Single positivity conditions for spinless fermions on a graph of six sites and ten bonds

The c are fermion operators, and n = c†c. There are N particles. Enclose the lowest eigenvalue E₀ of
  (a) H = 3n₁n₂ + 3n₂n₃ + 3n₂n₄ + 6n₂n₅ + 6n₂n₆ + 3n₃n₅ + 3n₃n₆ + 3n₄n₅ + 3n₄n₆ + 3n₅n₆ + (c†₁c₂ + c†₂c₃ + c†₂c₄ − c†₂c₅ − c†₂c₆ − c†₃c₅ − c†₃c₆ − c†₄c₅ − c†₄c₆ − c†₅c₆ + h.c.); N = 2
  (b) H = 8n₁n₂ + 4n₂n₃ + 4n₂n₄ + 8n₂n₅ + 8n₂n₆ + 4n₃n₅ + 4n₃n₆ + 4n₄n₅ + 4n₄n₆ + 4n₅n₆ − (c†₁c₂ + c†₂c₃ + c†₂c₄ + c†₂c₅ + c†₂c₆ − c†₃c₅ − c†₃c₆ − c†₄c₅ − c†₄c₆ + c†₅c₆ + h.c.); N = 2

Bounds are rounded outwards (lower ones down, upper ones up). Percentages come from the rounded numbers as printed.

(a) H is unchanged by complex conjugation and the site permutations (3 4) and (5 6). Average the ground state over the group that these generate, and write ≃ between operators that then have equal means. Then H ≃ 2c†₁c₂ + 4c†₂c₃ − 4c†₂c₅ − 8c†₃c₅ − 2c†₅c₆ + 3n₁n₂ + 6n₂n₃ + 12n₂n₅ + 12n₃n₅ + 3n₅n₆. The aim is to write this as a constant plus positive multiples of operators P with ⟨P⟩ ≥ 0. Below, |A|² is A†A. The standard conditions D, Q and G are A†A for A made of cc, c†c† and c†c, while T1 and T2 are A†A + AA† for ccc and c†cc.

With inequalities on single sites and bonds, the operators are
  P₁ = 2 − Σn ≃ 2 − n₁ − n₂ − 2n₃ − 2n₅ (mean 0)
  P₂ = n₁n₂ (D)
  P₃ = |3n₁(1 − n₂) + c†₁c₂|² = 9n₁ + n₂ − 10n₁n₂ + (3c†₁c₂ + h.c.) ≃ 9n₁ + n₂ + 6c†₁c₂ − 10n₁n₂
  P₄ = |5n₁(1 − n₂) + c†₁c₂|² = 25n₁ + n₂ − 26n₁n₂ + (5c†₁c₂ + h.c.) ≃ 25n₁ + n₂ + 10c†₁c₂ − 26n₁n₂
  P₅ = n₂n₃ (D)
  P₆ = |n₂(1 − n₃) + c†₂c₃|² = n₂ + n₃ − 2n₂n₃ + (c†₂c₃ + h.c.) ≃ n₂ + n₃ + 2c†₂c₃ − 2n₂n₃
  P₇ = |n₂(1 − n₃) + 2c†₂c₃|² = n₂ + 4n₃ − 5n₂n₃ + (2c†₂c₃ + h.c.) ≃ n₂ + 4n₃ + 4c†₂c₃ − 5n₂n₃
  P₈ = n₂n₅ (D)
  P₉ = |n₂(1 − n₅) − c†₂c₅|² = n₂ + n₅ − 2n₂n₅ − (c†₂c₅ + h.c.) ≃ n₂ + n₅ − 2c†₂c₅ − 2n₂n₅
  P₁₀ = n₃n₅ (D)
  P₁₁ = |n₃(1 − n₅) − c†₃c₅|² = n₃ + n₅ − 2n₃n₅ − (c†₃c₅ + h.c.) ≃ n₃ + n₅ − 2c†₃c₅ − 2n₃n₅
  P₁₂ = |2n₃(1 − n₅) − c†₃c₅|² = 4n₃ + n₅ − 5n₃n₅ − (2c†₃c₅ + h.c.) ≃ 4n₃ + n₅ − 4c†₃c₅ − 5n₃n₅
  P₁₃ = n₅n₆ (D)
  P₁₄ = |n₅(1 − n₆) − c†₅c₆|² = n₅ + n₆ − 2n₅n₆ − (c†₅c₆ + h.c.) ≃ 2n₅ − 2c†₅c₆ − 2n₅n₆
Then 61H ≃ 233P₁ + 433P₂ + 12P₃ + 5P₄ + 638P₅ + 66P₆ + 28P₇ + 976P₈ + 122P₉ + 1242P₁₀ + 200P₁₁ + 22P₁₂ + 305P₁₃ + 61P₁₄ − 466, so E₀ ≥ −466/61 ≥ −7.6394.

Allowing triangles and tetrahedra too, the new operators are
  P₁₅ = |n₁(1 − n₂) + 2c†₁c₂|² = n₁ + 4n₂ − 5n₁n₂ + (2c†₁c₂ + h.c.) ≃ n₁ + 4n₂ + 4c†₁c₂ − 5n₁n₂
  P₁₆ = |c₂ + c₃ − c₅|² = n₂ + n₃ + n₅ + (c†₂c₃ − c†₂c₅ − c†₃c₅ + h.c.) ≃ n₂ + n₃ + n₅ + 2c†₂c₃ − 2c†₂c₅ − 2c†₃c₅
  P₁₇ = |c₂ + 2c₃ − c₅ − c₆|² = n₂ + 4n₃ + n₅ + n₆ + (2c†₂c₃ − c†₂c₅ − c†₂c₆ − 2c†₃c₅ − 2c†₃c₆ + c†₅c₆ + h.c.) ≃ n₂ + 4n₃ + 2n₅ + 4c†₂c₃ − 4c†₂c₅ − 8c†₃c₅ + 2c†₅c₆
  P₁₈ = (n₂ + n₃ + n₅ + n₆ − 1)(n₂ + n₃ + n₅ + n₆ − 2) = 2 − 2n₂ − 2n₃ − 2n₅ − 2n₆ + 2n₂n₃ + 2n₂n₅ + 2n₂n₆ + 2n₃n₅ + 2n₃n₆ + 2n₅n₆ ≃ 2 − 2n₂ − 2n₃ − 4n₅ + 2n₂n₃ + 4n₂n₅ + 4n₃n₅ + 2n₅n₆ (consecutive integers)
  P₁₉ = |c₃ − c₅ − c₆|² = n₃ + n₅ + n₆ − (c†₃c₅ + c†₃c₆ − c†₅c₆ + h.c.) ≃ n₃ + 2n₅ − 4c†₃c₅ + 2c†₅c₆
Then 8H ≃ 4P₁ + 44P₂ + 26P₅ + 52P₈ + 52P₁₀ + 34P₁₃ + 16P₁₄ + 4P₁₅ + 4P₁₆ + 6P₁₇ + 11P₁₈ + 2P₁₉ − 30, so E₀ ≥ −15/4 = −3.75.

For an upper bound, take the state (unnormalized; a ket lists its sites' occupations, and its own creation operators stand in the order of those sites):
  4|101000⟩ + 4|100100⟩ + 5|100010⟩ + 5|100001⟩ − |011000⟩ − |010100⟩ − |010010⟩ − |010001⟩ on sites 1, 2, 3, 4, 5 and 6, with ⟨c†₁c₂⟩ = −9/43, ⟨c†₂c₃⟩ = ⟨c†₂c₄⟩ = ⟨c†₂c₅⟩ = ⟨c†₂c₆⟩ = ⟨n₁n₂⟩ = ⟨n₃n₅⟩ = ⟨n₃n₆⟩ = ⟨n₄n₅⟩ = ⟨n₄n₆⟩ = ⟨n₅n₆⟩ = 0, ⟨c†₃c₅⟩ = ⟨c†₃c₆⟩ = ⟨c†₄c₅⟩ = ⟨c†₄c₆⟩ = 21/86, ⟨c†₅c₆⟩ = 13/43, ⟨n₂n₃⟩ = ⟨n₂n₄⟩ = ⟨n₂n₅⟩ = ⟨n₂n₆⟩ = 1/86
This gives 2·(−9/43) − 8·(21/86) − 2·(13/43) = −128/43 from the hopping and 18·(1/86) = 9/43 from the interaction. So ⟨H⟩ = −119/43 ≤ −2.7674.

Hence −3.75 ≤ E₀ ≤ −2.7674, a gap of 33% of the energy that the trial state gains by hopping (2.977). Numerically (uncertified) E₀ ≈ −2.8209, so the lower bound has 95% of the slack.

(b) Average as before. Then H ≃ −2c†₁c₂ − 4c†₂c₃ − 4c†₂c₅ + 8c†₃c₅ − 2c†₅c₆ + 8n₁n₂ + 8n₂n₃ + 16n₂n₅ + 16n₃n₅ + 4n₅n₆.

With inequalities on single sites and bonds, the operators are
  P₁ = 2 − Σn ≃ 2 − n₁ − n₂ − 2n₃ − 2n₅ (mean 0)
  P₂ = n₁n₂ (D)
  P₃ = |3n₁(1 − n₂) − c†₁c₂|² = 9n₁ + n₂ − 10n₁n₂ − (3c†₁c₂ + h.c.) ≃ 9n₁ + n₂ − 6c†₁c₂ − 10n₁n₂
  P₄ = |5n₁(1 − n₂) − c†₁c₂|² = 25n₁ + n₂ − 26n₁n₂ − (5c†₁c₂ + h.c.) ≃ 25n₁ + n₂ − 10c†₁c₂ − 26n₁n₂
  P₅ = n₂n₃ (D)
  P₆ = |n₂(1 − n₃) − c†₂c₃|² = n₂ + n₃ − 2n₂n₃ − (c†₂c₃ + h.c.) ≃ n₂ + n₃ − 2c†₂c₃ − 2n₂n₃
  P₇ = |n₂(1 − n₃) − 2c†₂c₃|² = n₂ + 4n₃ − 5n₂n₃ − (2c†₂c₃ + h.c.) ≃ n₂ + 4n₃ − 4c†₂c₃ − 5n₂n₃
  P₈ = n₂n₅ (D)
  P₉ = |n₂(1 − n₅) − c†₂c₅|² = n₂ + n₅ − 2n₂n₅ − (c†₂c₅ + h.c.) ≃ n₂ + n₅ − 2c†₂c₅ − 2n₂n₅
  P₁₀ = n₃n₅ (D)
  P₁₁ = |n₃(1 − n₅) + c†₃c₅|² = n₃ + n₅ − 2n₃n₅ + (c†₃c₅ + h.c.) ≃ n₃ + n₅ + 2c†₃c₅ − 2n₃n₅
  P₁₂ = |2n₃(1 − n₅) + c†₃c₅|² = 4n₃ + n₅ − 5n₃n₅ + (2c†₃c₅ + h.c.) ≃ 4n₃ + n₅ + 4c†₃c₅ − 5n₃n₅
  P₁₃ = n₅n₆ (D)
  P₁₄ = |n₅(1 − n₆) − c†₅c₆|² = n₅ + n₆ − 2n₅n₆ − (c†₅c₆ + h.c.) ≃ 2n₅ − 2c†₅c₆ − 2n₅n₆
Then 61H ≃ 233P₁ + 738P₂ + 12P₃ + 5P₄ + 760P₅ + 66P₆ + 28P₇ + 1220P₈ + 122P₉ + 1486P₁₀ + 200P₁₁ + 22P₁₂ + 366P₁₃ + 61P₁₄ − 466, so E₀ ≥ −466/61 ≥ −7.6394.

Allowing triangles and tetrahedra too, the new operators are
  P₁₅ = |n₁(1 − n₂) − 2c†₁c₂|² = n₁ + 4n₂ − 5n₁n₂ − (2c†₁c₂ + h.c.) ≃ n₁ + 4n₂ − 4c†₁c₂ − 5n₁n₂
  P₁₆ = |c₂ − c₃ − c₅|² = n₂ + n₃ + n₅ − (c†₂c₃ + c†₂c₅ − c†₃c₅ + h.c.) ≃ n₂ + n₃ + n₅ − 2c†₂c₃ − 2c†₂c₅ + 2c†₃c₅
  P₁₇ = |c₂ − 2c₃ − c₅ − c₆|² = n₂ + 4n₃ + n₅ + n₆ − (2c†₂c₃ + c†₂c₅ + c†₂c₆ − 2c†₃c₅ − 2c†₃c₆ − c†₅c₆ + h.c.) ≃ n₂ + 4n₃ + 2n₅ − 4c†₂c₃ − 4c†₂c₅ + 8c†₃c₅ + 2c†₅c₆
  P₁₈ = (n₂ + n₃ + n₅ + n₆ − 1)(n₂ + n₃ + n₅ + n₆ − 2) = 2 − 2n₂ − 2n₃ − 2n₅ − 2n₆ + 2n₂n₃ + 2n₂n₅ + 2n₂n₆ + 2n₃n₅ + 2n₃n₆ + 2n₅n₆ ≃ 2 − 2n₂ − 2n₃ − 4n₅ + 2n₂n₃ + 4n₂n₅ + 4n₃n₅ + 2n₅n₆ (consecutive integers)
  P₁₉ = |c₃ + c₅ + c₆|² = n₃ + n₅ + n₆ + (c†₃c₅ + c†₃c₆ + c†₅c₆ + h.c.) ≃ n₃ + 2n₅ + 4c†₃c₅ + 2c†₅c₆
Then 8H ≃ 4P₁ + 84P₂ + 42P₅ + 84P₈ + 84P₁₀ + 42P₁₃ + 16P₁₄ + 4P₁₅ + 4P₁₆ + 6P₁₇ + 11P₁₈ + 2P₁₉ − 30, so E₀ ≥ −15/4 = −3.75.

For an upper bound, take the state:
  5|101000⟩ + 5|100100⟩ − 6|100010⟩ − 6|100001⟩ + |011000⟩ + |010100⟩ − |010010⟩ − |010001⟩ on sites 1, 2, 3, 4, 5 and 6, with ⟨c†₁c₂⟩ = 11/63, ⟨c†₂c₃⟩ = ⟨c†₂c₄⟩ = ⟨c†₂c₅⟩ = ⟨c†₂c₆⟩ = ⟨n₁n₂⟩ = ⟨n₃n₅⟩ = ⟨n₃n₆⟩ = ⟨n₄n₅⟩ = ⟨n₄n₆⟩ = ⟨n₅n₆⟩ = 0, ⟨c†₃c₅⟩ = ⟨c†₃c₆⟩ = ⟨c†₄c₅⟩ = ⟨c†₄c₆⟩ = −31/126, ⟨c†₅c₆⟩ = 37/126, ⟨n₂n₃⟩ = ⟨n₂n₄⟩ = ⟨n₂n₅⟩ = ⟨n₂n₆⟩ = 1/126
This gives −2·(11/63) + 8·(−31/126) − 2·(37/126) = −61/21 from the hopping and 24·(1/126) = 4/21 from the interaction. So ⟨H⟩ = −19/7 ≤ −2.7142.

Hence −3.75 ≤ E₀ ≤ −2.7142, a gap of 36% of the energy that the trial state gains by hopping (2.905). Numerically E₀ ≈ −2.7468, so the lower bound has 97% of the slack.